Five impenetrable particles of unequal masses

Point particles of masses 2, 3, 3, 3 and 4 keep that order in a hard box of length 1. H = −Σ(1/mᵢ)∂ᵢ², and ψ vanishes at every contact, so this is a billiard in a 5-simplex. Bound its ground energy E, in units of π².

Bounds are rounded outwards (lower ones down, upper ones up). Percentages come from the printed bounds.

Equal masses m are free fermions with E = 55/m, and adding mass lowers E, so 55/4 ≤ E ≤ 55/2.

Let s₀, …, s₅ be the gaps. Their product φ is positive, and its local energy Hφ/φ, whose minimum is a lower bound (Barta), is 1/(s₀s₁) + 2/(3s₁s₂) + 2/(3s₂s₃) + 2/(3s₃s₄) + 1/(2s₄s₅). Apply AM–GM with the weights (8, 4, 5, 5, 6)/28. The resulting monomial is least at s = (8, 12, 9, 10, 11, 6)/56, so π²E ≥ 8×28³/(6⁶·8⁸·9⁹·10¹⁰·11¹¹·12¹⁶·15¹⁰·16⁸·24⁶)^(1/28), or E ≥ 11.91.

Dropping the kinetic energy of every (k + 1)-th particle turns it into a wall that may stand anywhere. A block between walls costs e/length², and by Hölder the blocks together cost at least (Σ∛e)³. Unequal blocks are triangles and tetrahedra, certified by finite elements. Their e and all cube roots are rounded down.

k | frozen particles | blocks' masses and e | cost
1 | 1, 3, 5 | (3) 1/3; (3) 1/3 | (0.693 + 0.693)³ ≥ 2.662
1 | 2, 4 | (2) 1/2; (3) 1/3; (4) 1/4 | (0.793 + 0.693 + 0.629)³ ≥ 9.460
2 | 1, 4 | (3, 3) 5/3; (4) 1/4 | (1.185 + 0.629)³ ≥ 5.969
2 | 2, 5 | (2) 1/2; (3, 3) 5/3 | (0.793 + 1.185)³ ≥ 7.738
2 | 3 | (2, 3) 2.062; (3, 4) 1.450 | (1.272 + 1.131)³ ≥ 13.87
3 | 1, 5 | (3, 3, 3) 14/3 | (1.671)³ ≥ 4.665
3 | 2 | (2) 1/2; (3, 3, 4) 4.237 | (0.793 + 1.618)³ ≥ 14.01
3 | 3 | (2, 3) 2.062; (3, 4) 1.450 | (1.272 + 1.131)³ ≥ 13.87
3 | 4 | (2, 3, 3) 5.427; (4) 1/4 | (1.757 + 0.629)³ ≥ 13.58

Each particle moves in k of its k + 1 rows, so E ≥ 2.662 + 9.460 ≥ 12.12, E ≥ (5.969 + 7.738 + 13.87)/2 ≥ 13.78 and E ≥ (4.665 + 14.01 + 13.87 + 13.58)/3 ≥ 15.37. From above, try Πsᵃ, with a power a for each gap.

gap | adjacent Σ1/m | a | Σ(1/m)/(2a − 1) | mean s
s₀ | 1/2 | 5/4 | 1/3 | 3.5/22.5 = 0.156
s₁ | 1/2 + 1/3 = 5/6 | 3/2 | 5/12 | 4/22.5 = 0.178
s₂ | 1/3 + 1/3 = 2/3 | 3/2 | 1/3 | 4/22.5 = 0.178
s₃ | 1/3 + 1/3 = 2/3 | 3/2 | 1/3 | 4/22.5 = 0.178
s₄ | 1/3 + 1/4 = 7/12 | 3/2 | 7/24 | 4/22.5 = 0.178
s₅ | 1/4 | 1 | 1/4 | 3/22.5 = 0.133

With Σ(2a + 1) = 22.5 and the fourth column's sum, Dirichlet's integral gives π²E ≤ 21.5×20.5×(47/24)/4. A polynomial factor improves on it:

degree | terms | E ≤ | excess over 15.37 | time
0 | 1 | 21.87 | 42% | 5 ms
1 | 6 | 21.70 | 41% | 6 ms
2 | 21 | 20.12 | 31% | 7 ms
3 | 56 | 19.80 | 29% | 10 ms

So 15.37 ≤ E ≤ 19.80, where the lower bound is that of k = 3. The last trial state has the mean gaps (0.159, 0.190, 0.179, 0.177, 0.168, 0.127).